A donor with three different masses

The masses along x, y and z are 1, 5/3 and 2.5. In effective atomic units H = ½p_x² + 0.3p_y² + 0.2p_z² − 1/r. Enclose E, the second level with even parity under x → −x, odd parity under y → −y and even parity under z → −z, in the 3D continuum.

Bounds are rounded outwards (lower ones down, upper ones up). Gaps and percentages come from the printed numbers.

Lowering every inverse mass to 0.4 leaves a Coulomb level with n = 3, so E ≥ −1/(2·0.4·3²) ≥ −0.13889.

To prove E ≥ ε, show that H − ε has at most one negative eigenvalue. For a share t of the kinetic energy, write H − ε = [t(p² + λ²)/2 − 1/r] + W. The bracket is diagonal in the Sturmians, which are Coulomb functions with the common exponent λ and ⟨1/r⟩ = 1. Its entries are tλn − 1, with n = radial nodes + ℓ + 1, so only the first few are negative. W is a sum of squares ‖Xψ‖². Projecting each Xψ on a few Sturmians can only lower it, and leaves a finite matrix (Bazley–Fox).

Take t = 0.4, λ = 0.7 and ε = −0.09801, so that W = 0.3p_x² + 0.1p_y² + 0.00001. Drop the last term, which is positive. Let c₁ to c₈ be ψ's coefficients on (nℓ, abs(m)) = (2p, 1), (3p, 1), (4p, 1), (4f, 3), (4f, 1), (5p, 1), (5f, 3), (5f, 1). The bracket is nonnegative on all others, and on these it gives
  −0.44c₁² − 0.16c₂² + 0.12c₃² + 0.12c₄² + 0.12c₅² + 0.4c₆² + 0.4c₇² + 0.4c₈².
Projected on n ≤ 4, the term in p_x² adds
  0.08000(c₁ + (3/8)c₂ − (√10/10)c₃ − (3/2)c₄ + (√15/10)c₅ − (3√5/40)c₆ − (3√2/8)c₇ + (√30/40)c₈)²
  + 0.07875(c₂ − (√5/5)c₆ − √2 c₇ + (√30/15)c₈)².
The term in p_y² adds
  0.08222(c₁ + (33/74)c₂ − (8√10/185)c₃ + (18/37)c₄ + 0.3768c₅ − (6√5/185)c₆ + (9√2/74)c₇ + (9√30/370)c₈)²
  + 0.09365(c₂ + (7√10/55)c₃ − (1/33)c₄ − (√15/165)c₅ − (4√5/55)c₆ + (3√2/11)c₇ + (3√30/55)c₈)²
  + 0.08018(c₃ − (√10/42)c₄ − (√6/42)c₅ + (√2/2)c₆ − (2√5/21)c₇ − (2√3/21)c₈)²
  + 0.04000(c₄ + (√2/4)c₇)²
  + 0.04000(c₅ + (√2/4)c₈)²
  + 0.03500(c₆)²
  + 0.03500(c₇)²
  + 0.03500(c₈)².
The sum has the diagonal −0.278, 0.0400, 0.225, 0.360, 0.184, 0.496, 0.640, 0.464. Eliminating c₈ down to c₁ gives the pivots 0.464, 0.638, 0.492, 0.183, 0.344, 0.216, 0.0081, −0.672. With only one negative pivot, E ≥ −0.09801.

Now every square is projected on n ≤ N + 1 and ℓ ≤ max ℓ + 1. The upper bound is Rayleigh–Ritz's on n ≤ N, with its own λ, and both are checked in interval arithmetic.
N | max ℓ | functions | λ | t | lower | upper | gap/binding | seconds, given λ
3 | 2 | 2 | 0.7 | 0.39 | −0.0956 | −0.0865 | 0.10 | 0.05
4 | 3 | 5 | 0.7 | 0.38 | −0.0938 | −0.0876 | 0.069 | 0.04
6 | 5 | 14 | 0.7 | 0.37 | −0.09094 | −0.09020 | 0.0082 | 0.04
8 | 7 | 30 | 1 | 0.18 | −0.09054 | −0.090397 | 0.0016 | 0.05
11 | 10 | 70 | 1 | 0.18 | −0.090435 | −0.0904199 | 1.7e-4 | 0.06
15 | 11 | 154 | 1.2 | 0.12 | −0.0904236 | −0.09042196 | 1.8e-5 | 0.09
21 | 13 | 336 | 1.5 | 0.08 | −0.09042222 | −0.090422080 | 1.5e-6 | 0.3
29 | 16 | 672 | 2 | 0.045 | −0.090422109 | −0.090422089 | 2.2e-7 | 1
The binding energy obeys 0.090422089 ≤ −E ≤ 0.090422109, and relative gaps use its lower end. The earlier lower bounds fall short of the best upper one by 54% (heaviest mass) and 8.4% (the worked projection).

At N = 15 and ε = −0.0904236, W = 0.44p_x² + 0.24p_y² + 0.14p_z² + 0.0040236. Without the term in p_x², the bound is −0.142; without p_y², the bound is −0.23; without p_z², the bound is −0.120.

Keeping only the lowest angular momenta, at N = 15 and the same λ, with t searched afresh:
max ℓ | its weight in ψ at N = 29 (uncertified) | lower | upper
1 | 0.9750 | −0.109 | −0.0868
3 | 0.0240 | −0.09079 | −0.09019
5 | 9.3e-4 | −0.090435 | −0.090411
7 | 3.4e-5 | −0.0904240 | −0.09042152
9 | 1.2e-6 | −0.0904236 | −0.09042194

The best Ritz function's moments (uncertified) are ⟨1/r⟩ ≈ 0.181, ⟨x²⟩ ≈ 15.5, ⟨y²⟩ ≈ 39.2, ⟨z²⟩ ≈ 12.8, ⟨p_x²⟩ ≈ 0.0384, ⟨p_y²⟩ ≈ 0.177 and ⟨p_z²⟩ ≈ 0.0913.

Other levels, bounded the same way:
sector | level | lower | upper | level − E ≥ | ≤
even in x, even in y, even in z | 1 | −0.788937 | −0.788837 | −0.698515 | −0.698414
even in x, even in y, odd in z | 1 | −0.234201 | −0.234199 | −0.143779 | −0.143776
even in x, odd in y, odd in z | 1 | −0.100421 | −0.100418 | −0.009999 | −0.009995
even in x, odd in y, even in z | 1 | −0.200920 | −0.200899 | −0.110498 | −0.110476

Varying the mass along z:
mass along z | binding at least | at most
0.75 | 0.070904 | 0.070906
1.75 | 0.084228 | 0.084230
2.5 | 0.090422 | 0.090423
3.5 | 0.096957 | 0.096960